Testing the harmonic approximation for a rounded linear potential in five dimensions

(a) A particle in five dimensions has H = −∇² + V with V = (1/4)√(1 + r²) − 10/√(1 + r²) (ħ²/2m = 1). E₀ is its lowest energy with angular momentum ℓ = 1. Let C be the estimate of E₀ from the harmonic approximation at the minimum of V. Prove or refute the claim E₀ ≥ C.
(b) As in (a), with V = (1/2)√(1 + r²) − 10/√(1 + r²).
(c) As in (a), with V = 4√(1 + r²) − 10/√(1 + r²).

Bounds are rounded outwards (lower ones down, upper ones up), and in the proof C is rounded towards E₀. Gaps and percentages come from the rounded numbers as printed.

(a) Writing ψ = rYf(r), with Y a spherical harmonic, makes f a radial function in 7 dimensions, with ∇²f = f″ + 6f′/r and weight r⁶. Put y = 1/√(1 + r²) ∈ (0, 1], so that y′ = −ry³, r² = 1/y² − 1 and V = 1/(4y) − 10y.

V is least at r = 0, where V ≈ −39/4 + (41/8)r², a 7-dimensional oscillator. So C = −39/4 + 7√(41/8) = 7√82/4 − 39/4 > 6.09.

Take f = φ = y⁵, so that f′/φ = −5ry². Averaging over the normalized φ², ⟨yⁿ⁺²⟩/⟨yⁿ⟩ = (n + 3)/(n + 10) and ⟨y⟩ = 512/(315π) (a ratio of beta functions), so ⟨1/y⟩ = 256/(35π), ⟨y⟩ = 512/(315π), ⟨y²⟩ = 3/10 and ⟨y⁴⟩ = 1/8. Then
  kinetic = ⟨25y² − 25y⁴⟩ = 15/2 − 25/8 = 35/8
  potential = ⟨1/(4y) − 10y⟩ = 64/(35π) − 1024/(63π) = −4544/(315π)
and E₀ ≤ 35/8 − 4544/(315π) < −0.21. That is less than C, so the claim is false.

A valid lower bound. For real W(r), integrating ‖f′ + Wf‖² by parts gives H = A†A + U, with A = d/dr + W and U = V + div W − W², where div W = W′ + 6W/r. As A†A ≥ 0, E₀ ≥ inf U, and a number lies under U if the difference can be written with no negative term. With W = ary, U = 1/(4y) − a² + (6a − 10)y + a²y² + ay³, and inf U is largest near a = 1.50. For W = 3ry/2,
  div W = 9y + 3y³/2 and W² = 9/4 − 9y²/4
  U = 1/(4y) − 9/4 − y + 9y²/4 + 3y³/2
  y(U + 157/100) = 1/4 − 17y/25 − y² + 9y³/4 + 3y⁴/2 = (y − 2/5)²(34/25 + 69y/20 + 3y²/2) + (4/25)(y − 9/20)² ≥ 0
so E₀ ≥ −157/100 = −1.57.

So −1.57 ≤ E₀ ≤ −0.21, a gap of 16% of the height above the bottom of the well (8.29). Numerically (uncertified) E₀ ≈ −1.460. On the same scale the lower bound misses it by 1.3%, and the upper by 15%. C ≈ 6.097 lies above the numerical E₀ by 91% of that scale.

(b) Put y = 1/√(1 + r²) ∈ (0, 1], so that y′ = −ry³, r² = 1/y² − 1 and V = 1/(2y) − 10y.

V is least at r = 0, where V ≈ −19/2 + (21/4)r², a 7-dimensional oscillator. So C = −19/2 + 7√(21/4) = 7√21/2 − 19/2 > 6.539.

Take f = φ = y⁵, so that f′/φ = −5ry². Averaging over the normalized φ², ⟨yⁿ⁺²⟩/⟨yⁿ⟩ = (n + 3)/(n + 10) and ⟨y⟩ = 512/(315π) (a ratio of beta functions), so ⟨1/y⟩ = 256/(35π), ⟨y⟩ = 512/(315π), ⟨y²⟩ = 3/10 and ⟨y⁴⟩ = 1/8. Then
  kinetic = ⟨25y² − 25y⁴⟩ = 15/2 − 25/8 = 35/8
  potential = ⟨1/(2y) − 10y⟩ = 128/(35π) − 1024/(63π) = −3968/(315π)
and E₀ ≤ 35/8 − 3968/(315π) < 0.366. That is less than C, so the claim is false.

A valid lower bound. With W = r(ay + by²), U = 1/(2y) − a² + (−2ab + 6a − 10)y + (a² − b² + 5b)y² + (2ab + a)y³ + (b² + 2b)y⁴, and inf U is largest near a = 1.88 and b = −0.643. For W = r(15y/8 − 5y²/8),
  div W = 45y/4 − 25y²/8 + 15y³/8 − 5y⁴/4 and W² = 225/64 − 75y/32 − 25y²/8 + 75y³/32 − 25y⁴/64
  U = 1/(2y) − 225/64 + 115y/32 − 15y³/32 − 55y⁴/64
  y(U + 353/400) = 1/2 − 4213y/1600 + 115y²/32 − 15y⁴/32 − 55y⁵/64 = (y − 2/5)²[(1 − y)(897/320 + 129y/64 + 55y²/64) + 3949/12800] + (19/512)(y − 6/25)² ≥ 0
so E₀ ≥ −353/400 > −0.883.

So −0.883 ≤ E₀ ≤ 0.366, a gap of 14% of the height above the bottom of the well (8.69). Numerically (uncertified) E₀ ≈ −0.8107. On the same scale the lower bound misses it by 0.83%, and the upper by 14%. C ≈ 6.5390 lies above the numerical E₀ by 85% of that scale.

(c) Put y = 1/√(1 + r²) ∈ (0, 1], so that y′ = −ry³, r² = 1/y² − 1 and V = 4/y − 10y.

V is least at r = 0, where V ≈ −6 + 7r², a 7-dimensional oscillator. So C = −6 + 7√7 > 12.52.

Take f = φ = y⁵, so that f′/φ = −5ry². Averaging over the normalized φ², ⟨yⁿ⁺²⟩/⟨yⁿ⟩ = (n + 3)/(n + 10) and ⟨y⟩ = 512/(315π) (a ratio of beta functions), so ⟨1/y⟩ = 256/(35π), ⟨y⟩ = 512/(315π), ⟨y²⟩ = 3/10 and ⟨y⁴⟩ = 1/8. Then
  kinetic = ⟨25y² − 25y⁴⟩ = 15/2 − 25/8 = 35/8
  potential = ⟨4/y − 10y⟩ = 1024/(35π) − 1024/(63π) = 4096/(315π)
and E₀ ≤ 35/8 + 4096/(315π) < 8.52. That is less than C, so the claim is false.

A valid lower bound. With W = r(ay + by²), U = 4/y − a² + (−2ab + 6a − 10)y + (a² − b² + 5b)y² + (2ab + a)y³ + (b² + 2b)y⁴, and inf U is largest near a = 3.29 and b = −1.52. For W = r(17y/5 − 8y²/5),
  div W = 102y/5 − 8y² + 17y³/5 − 16y⁴/5 and W² = 289/25 − 272y/25 − 9y² + 272y³/25 − 64y⁴/25
  U = 4/y − 289/25 + 532y/25 + y² − 187y³/25 − 16y⁴/25
  y(U − 158/25) = 4 − 447y/25 + 532y²/25 + y³ − 187y⁴/25 − 16y⁵/25 = (y − 1/2)²(1 − y)(393/25 + 219y/25 + 16y²/25) + (63/100)(y − 1/3)² ≥ 0
so E₀ ≥ 158/25 = 6.32.

So 6.32 ≤ E₀ ≤ 8.52, a gap of 17% of the height above the bottom of the well (12.6). Numerically (uncertified) E₀ ≈ 6.574. On the same scale the lower bound misses it by 2.0%, and the upper by 15%. C ≈ 12.520 lies above the numerical E₀ by 47% of that scale.